A lower bound worked in full for FNS, (4e, 4o)

The model geometry is Cs, with these bond lengths in Å: N–F 1.38; N–S 1.56. Angle: S–N–F 113°. H is the Coulomb Hamiltonian of 4 electrons in the 4 natural orbitals of a ¹A′ CASSCF/def2-SVP solution, with 14 inner orbitals (12 a′, 2 a″) kept full.

Orbitals (Cs labels; main atomic weights):
1 (a′): σ(N–S); N 2p 55%, S 3p 38%
2 (a″): π(N–S); S 3p 50%, N 2p 48%
3 (a″): π*(N–S); S 3p 49%, N 2p 48%
4 (a′): σ*(N–S); S 3p 47%, N 2p 24%

With E_pq = Σ_σ a†_pσ a_qσ, and leaving out the constant energy of the nuclei and inner orbitals, H = Σ h_pq E_pq + ½ Σ (pq|rs)(E_pq E_rs − δ_qr E_ps). The integrals below, rounded to whole millihartrees (mEh), define this finite model, whose lower bounds say nothing about the continuum. Those not related to them by permutation symmetry are zero.
h₁₁ = −2339, h₂₂ = −1896, h₃₃ = −1682, h₄₄ = −1509, h₁₄ = −223, h₂₃ = 205
(11|11) = 643, (22|22) = 457, (33|33) = 498, (44|44) = 626, (11|22) = 484, (11|33) = 492, (11|44) = 615, (22|33) = 466, (22|44) = 485, (33|44) = 504
(12|12) = 33, (13|13) = 18, (14|14) = 163, (23|23) = 159, (24|24) = 27, (34|34) = 34
(11|14) = 109, (11|23) = −84, (12|13) = −11, (12|24) = 1, (12|34) = −29, (13|24) = −16, (13|34) = 11, (14|22) = 55, (14|23) = −126, (14|33) = 78, (14|44) = 97, (22|23) = −56, (23|33) = −78, (23|44) = −66, (24|34) = −2

Enclose its lowest singlet energy E by a trial state and a certificate short enough to check.

Energy bounds are rounded outwards (lower ones down, upper ones up), and floors on eigenvalues and the certificate's constant are rounded down. Gaps come from the printed energies.

The determinant Φ with occupations |2200⟩ has E₀ = 2h₁₁ + 2h₂₂ + (11|11) + (22|22) + 4(11|22) − 2(12|12) = −5500. These orthogonal functions have its spin:
E₃₂²Φ/2, with coupling to Φ (23|23) = 159, lies −2h₂₂ + 2h₃₃ − (22|22) + (33|33) − 4(11|22) + 4(11|33) + 2(12|12) − 2(13|13) = 531 above it
E₃₂E₄₁Φ, with squared norm 4 and coupling to Φ −2(13|24) + 4(14|23) = −472
E₄₁²Φ/2, with coupling to Φ (14|14) = 163
E₃₁²E₄₂²Φ/4, with coupling to Φ 0
On Φ and these, H − E₀ has the lower triangle [0; 159, 531; −472, −446, 5544; 163, 0, −446, 1659; 0, 163, −472, 159, 2190]. The coefficients 1, −0.23, 0.06, −0.08, 0.03 give E ≤ −5500 − 83.3437/1.0746 ≤ −5577.55. Full CI, which is numerically exact, gives E ≤ −5580.104, so the correlation energy E₀ − E is 80.104 mEh.

On 4 electrons, H is a sum over pairs of K = (h + h′)/3 + v, where h and h′ act on the pair's two electrons and v is their repulsion. A singlet has on average 3 singlet and 3 triplet pairs. Each costs at least K's lowest eigenvalue for its spin (the D condition). The normalized pair 11 has 2×(−2339)/3 + 643 = −916.3, and 12 has (−2339 − 1896)/3 + 484 ± 33. Here are K's blocks, as rounded lower triangles, each with a floor on its eigenvalues that was proved by exact elimination.
Singlet 11, 14, 22, 23, 33, 44: [−916.3; 49.0, −504.7; 33.0, 1.4, −807.0; −15.6, −45.0, 17.4, −567.7; 18.0, 15.6, 159.0, −13.7, −623.3; 163.0, 32.1, 27.0, −2.8, 34.0, −380.0] ≥ −971.1
Singlet 12, 13, 24, 34: [−894.7; −26.7, −830.3; −18.3, −155.0, −623.0; −142.0, 14.7, 0.3, −525.7] ≥ −958.6
Triplet 12, 13, 24, 34: [−960.7; −4.7, −866.3; 20.3, 97.0, −677.0; 110.0, 7.3, 4.3, −593.7] ≥ −993.8
Triplet 14, 23: [−830.7; −13.0, −885.7] ≥ −888.7
So E ≥ −3×971.1 − 3×993.8 = −5894.7, a gap of 393% of the correlation energy.

Holes give the Q condition. The full shell has the Fock elements F₁₁ = −2339 + 643 + 2×484 − 33 + 2×492 − 18 + 2×615 − 163 = 1272, F₂₂ = −1896 + 457 + 2×484 − 33 + 2×466 − 159 + 2×485 − 27 = 1212, F₃₃ = −1682 + 498 + 2×492 − 18 + 2×466 − 159 + 2×504 − 34 = 1529, F₄₄ = −1509 + 626 + 2×615 − 163 + 2×485 − 27 + 2×504 − 34 = 2101, F₁₄ = 237 and F₂₃ = −216, and the energy tr(h + F) = −1312. Its 4 holes have −F for h and the same repulsion, and form 3 singlet and 3 triplet pairs.
Singlet 11, 14, 22, 23, 33, 44: [−205.0; 42.4, −346.3; 33.0, 1.4, −351.0; −15.6, −45.0, 22.6, −288.7; 18.0, 15.6, 159.0, −8.5, −521.3; 163.0, 25.5, 27.0, −2.8, 34.0, −774.7] ≥ −821.1
Singlet 12, 13, 24, 34: [−311.0; −23.0, −423.7; −23.0, −155.0, −592.3; −142.0, 10.0, 4.0, −672.0] ≥ −721.4
Triplet 12, 13, 24, 34: [−377.0; −1.0, −459.7; 25.0, 97.0, −646.3; 110.0, 12.0, 8.0, −740.0] ≥ −771.3
Triplet 14, 23: [−672.3; −13.0, −606.7] ≥ −674.9
So E ≥ −1312 − 3×821.1 − 3×771.3 = −6089.2, a gap of 636%.

Subtracting squares first does better. Let γ_pq = ⟨E_pq⟩ and Γ_pq,rs = Σ_στ ⟨a†_pσ a†_qτ a_sτ a_rσ⟩ = Γ_qp,sr = Γ_rs,pq in a real state, so that ⟨H⟩ = Σ h_pq γ_pq + ½ Σ (pr|qs) Γ_pq,rs. ‖B‖² is ⟨B†B⟩ summed over any spin components, P†_pq = a†_p↑a†_q↓ + a†_q↑a†_p↓ (one term if p = q), and T†_pq creates a normalized triplet pair.
s₁ = ‖E₁₄ − 0.58E₂₃ − 0.26E₃₂ + 0.17E₄₁‖² = 0.0289γ₁₁ + 0.0676γ₂₂ + 0.3364γ₃₃ + γ₄₄ + 1.0289Γ₁₄,₄₁ + 0.404Γ₂₃,₃₂ + 0.34Γ₁₁,₄₄ − 0.7172Γ₁₂,₄₃ − 1.2484Γ₁₃,₄₂ + 0.3016Γ₂₂,₃₃
s₂ = ‖T†₁₄‖² = 3 − 1.5γ₁₁ − 1.5γ₄₄ + 0.5Γ₁₄,₁₄ − 0.5Γ₁₄,₄₁
s₃ = ‖P†₁₁ + 0.67P†₂₂ + 0.22P†₃₃ + 0.13P†₄₄‖² = 1.5142 − γ₁₁ − 0.4489γ₂₂ − 0.0484γ₃₃ − 0.0169γ₄₄ + 0.5Γ₁₁,₁₁ + 0.22445Γ₂₂,₂₂ + 0.0242Γ₃₃,₃₃ + 0.00845Γ₄₄,₄₄ + 0.67Γ₁₁,₂₂ + 0.22Γ₁₁,₃₃ + 0.13Γ₁₁,₄₄ + 0.1474Γ₂₂,₃₃ + 0.0871Γ₂₂,₄₄ + 0.0286Γ₃₃,₄₄
s₄ = ‖P†₁₂ − 0.53P†₁₃ − 0.13P†₃₄‖² = 2.5956 − 1.2809γ₁₁ − γ₂₂ − 0.2978γ₃₃ − 0.0169γ₄₄ − 0.1378γ₁₄ + 1.06γ₂₃ + Γ₁₂,₁₂ + Γ₁₂,₂₁ + 0.2809Γ₁₃,₁₃ + 0.2809Γ₁₃,₃₁ + 0.0169Γ₃₄,₃₄ + 0.0169Γ₃₄,₄₃ − 1.06Γ₁₂,₁₃ − 1.06Γ₁₂,₃₁ − 0.26Γ₁₂,₃₄ − 0.26Γ₁₂,₄₃ + 0.1378Γ₁₃,₃₄ + 0.1378Γ₁₃,₄₃
s₅ = ‖P†₁₁ + 0.26P†₁₄ + 0.11P†₄₄ − 0.06P†₂₃‖² = 1.1545 − 1.0676γ₁₁ − 0.0036γ₂₂ − 0.0036γ₃₃ − 0.0797γ₄₄ − 0.5772γ₁₄ + 0.5Γ₁₁,₁₁ + 0.0676Γ₁₄,₁₄ + 0.0676Γ₁₄,₄₁ + 0.0036Γ₂₃,₂₃ + 0.0036Γ₂₃,₃₂ + 0.00605Γ₄₄,₄₄ + 0.52Γ₁₁,₁₄ − 0.12Γ₁₁,₂₃ + 0.11Γ₁₁,₄₄ − 0.0312Γ₁₄,₂₃ − 0.0312Γ₁₄,₃₂ + 0.0572Γ₁₄,₄₄ − 0.0132Γ₂₃,₄₄
s₆ = ‖P†₂₂ + 0.68P†₂₃ + 0.16P†₃₃ − 0.11P†₁₄‖² = 1.9746 − 0.0121γ₁₁ − 1.4624γ₂₂ − 0.488γ₃₃ − 0.0121γ₄₄ − 1.5776γ₂₃ + 0.0121Γ₁₄,₁₄ + 0.0121Γ₁₄,₄₁ + 0.5Γ₂₂,₂₂ + 0.4624Γ₂₃,₂₃ + 0.4624Γ₂₃,₃₂ + 0.0128Γ₃₃,₃₃ − 0.22Γ₁₄,₂₂ − 0.1496Γ₁₄,₂₃ − 0.1496Γ₁₄,₃₂ − 0.0352Γ₁₄,₃₃ + 1.36Γ₂₂,₂₃ + 0.16Γ₂₂,₃₃ + 0.2176Γ₂₃,₃₃
s₇ = ‖P†₁₃ + 0.52P†₁₂ − 0.05P†₃₄‖² = 2.5458 − 1.2704γ₁₁ − 0.2704γ₂₂ − 1.0025γ₃₃ − 0.0025γ₄₄ + 0.1γ₁₄ − 1.04γ₂₃ + 0.2704Γ₁₂,₁₂ + 0.2704Γ₁₂,₂₁ + Γ₁₃,₁₃ + Γ₁₃,₃₁ + 0.0025Γ₃₄,₃₄ + 0.0025Γ₃₄,₄₃ + 1.04Γ₁₂,₁₃ + 1.04Γ₁₂,₃₁ − 0.052Γ₁₂,₃₄ − 0.052Γ₁₂,₄₃ − 0.1Γ₁₃,₃₄ − 0.1Γ₁₃,₄₃
s₈ = ‖E₂₃ + 0.63E₁₄ + 0.18E₃₂ − 0.04E₄₁‖² = 0.0016γ₁₁ + 0.0324γ₂₂ + γ₃₃ + 0.3969γ₄₄ + 0.3985Γ₁₄,₄₁ + 1.0324Γ₂₃,₃₂ − 0.0504Γ₁₁,₄₄ + 0.1468Γ₁₂,₄₃ + 1.2456Γ₁₃,₄₂ + 0.36Γ₂₂,₃₃
s₉ = ‖E₂₄ − 0.31E₁₃ + 0.03E₄₂‖² = 0.0009γ₂₂ + 0.0961γ₃₃ + γ₄₄ + 0.0961Γ₁₃,₃₁ + 1.0009Γ₂₄,₄₂ − 0.0186Γ₁₂,₃₄ − 0.62Γ₁₄,₃₂ + 0.06Γ₂₂,₄₄
s₁₀ = ‖P†₂₂ − 0.71P†₁₁ + 0.23P†₃₃ − 0.05P†₄₄‖² = 1.5595 − 0.5041γ₁₁ − γ₂₂ − 0.0529γ₃₃ − 0.0025γ₄₄ + 0.25205Γ₁₁,₁₁ + 0.5Γ₂₂,₂₂ + 0.02645Γ₃₃,₃₃ + 0.00125Γ₄₄,₄₄ − 0.71Γ₁₁,₂₂ − 0.1633Γ₁₁,₃₃ + 0.0355Γ₁₁,₄₄ + 0.23Γ₂₂,₃₃ − 0.05Γ₂₂,₄₄ − 0.0115Γ₃₃,₄₄

In ⟨H⟩ − 318s₁ − 126.5s₂ − 52s₃ − 51.5s₄ − 188s₅ − 26s₆ − 33.1s₇ − 64s₈ − 112.9s₉ − 7s₁₀, these coefficients change:
constant: −3×126.5 − 1.5142×52 − 2.5956×51.5 − 1.1545×188 − 1.9746×26 − 2.5458×33.1 − 1.5595×7 ≥ −955.48
γ₁₁: −2339 − 0.0289×318 + 1.5×126.5 + 52 + 1.2809×51.5 + 1.0676×188 + 0.0121×26 + 1.2704×33.1 − 0.0016×64 + 0.5041×7 ≈ −1793.97
γ₂₂: −1896 − 0.0676×318 + 0.4489×52 + 51.5 + 0.0036×188 + 1.4624×26 + 0.2704×33.1 − 0.0324×64 − 0.0009×112.9 + 7 ≈ −1790.18
γ₃₃: −1682 − 0.3364×318 + 0.0484×52 + 0.2978×51.5 + 0.0036×188 + 0.488×26 + 1.0025×33.1 − 64 − 0.0961×112.9 + 0.0529×7 ≈ −1799.05
γ₄₄: −1509 − 318 + 1.5×126.5 + 0.0169×52 + 0.0169×51.5 + 0.0797×188 + 0.0121×26 + 0.0025×33.1 − 0.3969×64 − 112.9 + 0.0025×7 ≈ −1758.4
γ₁₄: −446 + 0.1378×51.5 + 0.5772×188 − 0.1×33.1 ≈ −333.7
γ₂₃: 410 − 1.06×51.5 + 1.5776×26 + 1.04×33.1 ≈ 430.85
Γ₁₁,₁₁: 321.5 − 0.5×52 − 0.5×188 − 0.25205×7 ≈ 199.74
Γ₁₂,₁₂: 484 − 51.5 − 0.2704×33.1 ≈ 423.55
Γ₁₂,₂₁: 33 − 51.5 − 0.2704×33.1 ≈ −27.45
Γ₁₃,₁₃: 492 − 0.2809×51.5 − 33.1 ≈ 444.43
Γ₁₃,₃₁: 18 − 0.2809×51.5 − 33.1 − 0.0961×112.9 ≈ −40.42
Γ₁₄,₁₄: 615 − 0.5×126.5 − 0.0676×188 − 0.0121×26 ≈ 538.73
Γ₁₄,₄₁: 163 − 1.0289×318 + 0.5×126.5 − 0.0676×188 − 0.0121×26 − 0.3985×64 ≈ −139.47
Γ₂₂,₂₂: 228.5 − 0.22445×52 − 0.5×26 − 0.5×7 ≈ 200.33
Γ₂₃,₂₃: 466 − 0.0036×188 − 0.4624×26 ≈ 453.3
Γ₂₃,₃₂: 159 − 0.404×318 − 0.0036×188 − 0.4624×26 − 1.0324×64 ≈ −48.24
Γ₂₄,₄₂: 27 − 1.0009×112.9 ≈ −86
Γ₃₃,₃₃: 249 − 0.0242×52 − 0.0128×26 − 0.02645×7 ≈ 247.22
Γ₃₄,₃₄: 504 − 0.0169×51.5 − 0.0025×33.1 ≈ 503.05
Γ₃₄,₄₃: 34 − 0.0169×51.5 − 0.0025×33.1 ≈ 33.05
Γ₄₄,₄₄: 313 − 0.00845×52 − 0.00605×188 − 0.00125×7 ≈ 311.41
Γ₁₁,₁₄: 218 − 0.52×188 = 120.24
Γ₁₁,₂₂: 33 − 0.67×52 + 0.71×7 = 3.13
Γ₁₁,₂₃: −22 + 0.12×188 = 0.56
Γ₁₁,₃₃: 18 − 0.22×52 + 0.1633×7 ≈ 7.7
Γ₁₁,₄₄: 163 − 0.34×318 − 0.13×52 − 0.11×188 + 0.0504×64 − 0.0355×7 ≈ 30.42
Γ₁₂,₁₃: −168 + 1.06×51.5 − 1.04×33.1 ≈ −147.83
Γ₁₂,₃₁: −22 + 1.06×51.5 − 1.04×33.1 ≈ −1.83
Γ₁₂,₃₄: −32 + 0.26×51.5 + 0.052×33.1 + 0.0186×112.9 ≈ −14.79
Γ₁₂,₄₃: −252 + 0.7172×318 + 0.26×51.5 + 0.052×33.1 − 0.1468×64 ≈ −18.21
Γ₁₃,₃₄: 22 − 0.1378×51.5 + 0.1×33.1 ≈ 18.21
Γ₁₃,₄₂: −252 + 1.2484×318 − 1.2456×64 ≈ 65.27
Γ₁₃,₄₃: 156 − 0.1378×51.5 + 0.1×33.1 ≈ 152.21
Γ₁₄,₂₂: 2 + 0.22×26 = 7.72
Γ₁₄,₂₃: −58 + 0.0312×188 + 0.1496×26 ≈ −48.24
Γ₁₄,₃₂: −32 + 0.0312×188 + 0.1496×26 + 0.62×112.9 ≈ 47.75
Γ₁₄,₃₃: 22 + 0.0352×26 ≈ 22.92
Γ₁₄,₄₄: 194 − 0.0572×188 ≈ 183.25
Γ₂₂,₂₃: −112 − 1.36×26 = −147.36
Γ₂₂,₃₃: 159 − 0.3016×318 − 0.1474×52 − 0.16×26 − 0.36×64 − 0.23×7 ≈ 26.62
Γ₂₂,₄₄: 27 − 0.0871×52 − 0.06×112.9 + 0.05×7 ≈ 16.05
Γ₂₃,₃₃: −156 − 0.2176×26 ≈ −161.66
Γ₂₃,₄₄: −4 + 0.0132×188 ≈ −1.52
Γ₃₃,₄₄: 34 − 0.0286×52 + 0.0115×7 ≈ 32.59
Sharing each, unrounded, among its equal moments gives new integrals, and a new K.
Singlet 11, 14, 22, 23, 33, 44: [−796.51; 6.37, −784.87; 3.13, 5.46, −792.80; 0.40, −0.25, −2.65, −791.36; 7.70, 16.20, 26.62, −12.76, −704.92; 30.42, 50.92, 16.05, −1.07, 32.59, −549.44] ≥ −800.58
Singlet 12, 13, 24, 34: [−798.62; −3.03, −793.66; 0.38, 3.64, −783.86; −16.50, 29.60, 3.81, −649.73] ≥ −800.48
Triplet 12, 13, 24, 34: [−743.72; −1.19, −712.83; 1.62, −61.64, −611.86; 1.71, −11.38, 7.81, −715.82] ≥ −743.85
Triplet 14, 23: [−505.93; −48.00, −694.87] ≥ −706.37
So E ≥ −955.48 − 3×800.58 − 3×743.85 = −5588.77, a gap of 11%, and with the short trial state −5588.77 ≤ E ≤ −5577.55.

What each square buys, with the weights optimized afresh each time:
square | E ≥ with those up to it | E ≥ with all but it
s₁ | −5791 | −5779.5
s₂ | −5701.9 | −5689.0
s₃ | −5656.4 | −5642.2
s₄ | −5640.4 | −5652.9
s₅ | −5615.7 | −5621.8
s₆ | −5607.9 | −5605.7
s₇ | −5601.1 | −5605.3
s₈ | −5593.7 | −5594.2
s₉ | −5589.2 | −5593.7
s₁₀ | −5588.5 | −5589.2

A semidefinite program over all squares of aa, a†a† and a†a (DQG) certifies −5582.70 (a gap of 3.2%, in 0.07 s). Adding T1 and T2′, the sums of two squares of cubic operators whose three-electron terms cancel, gives −5580.242 (a gap of 0.17%, in 0.2 s).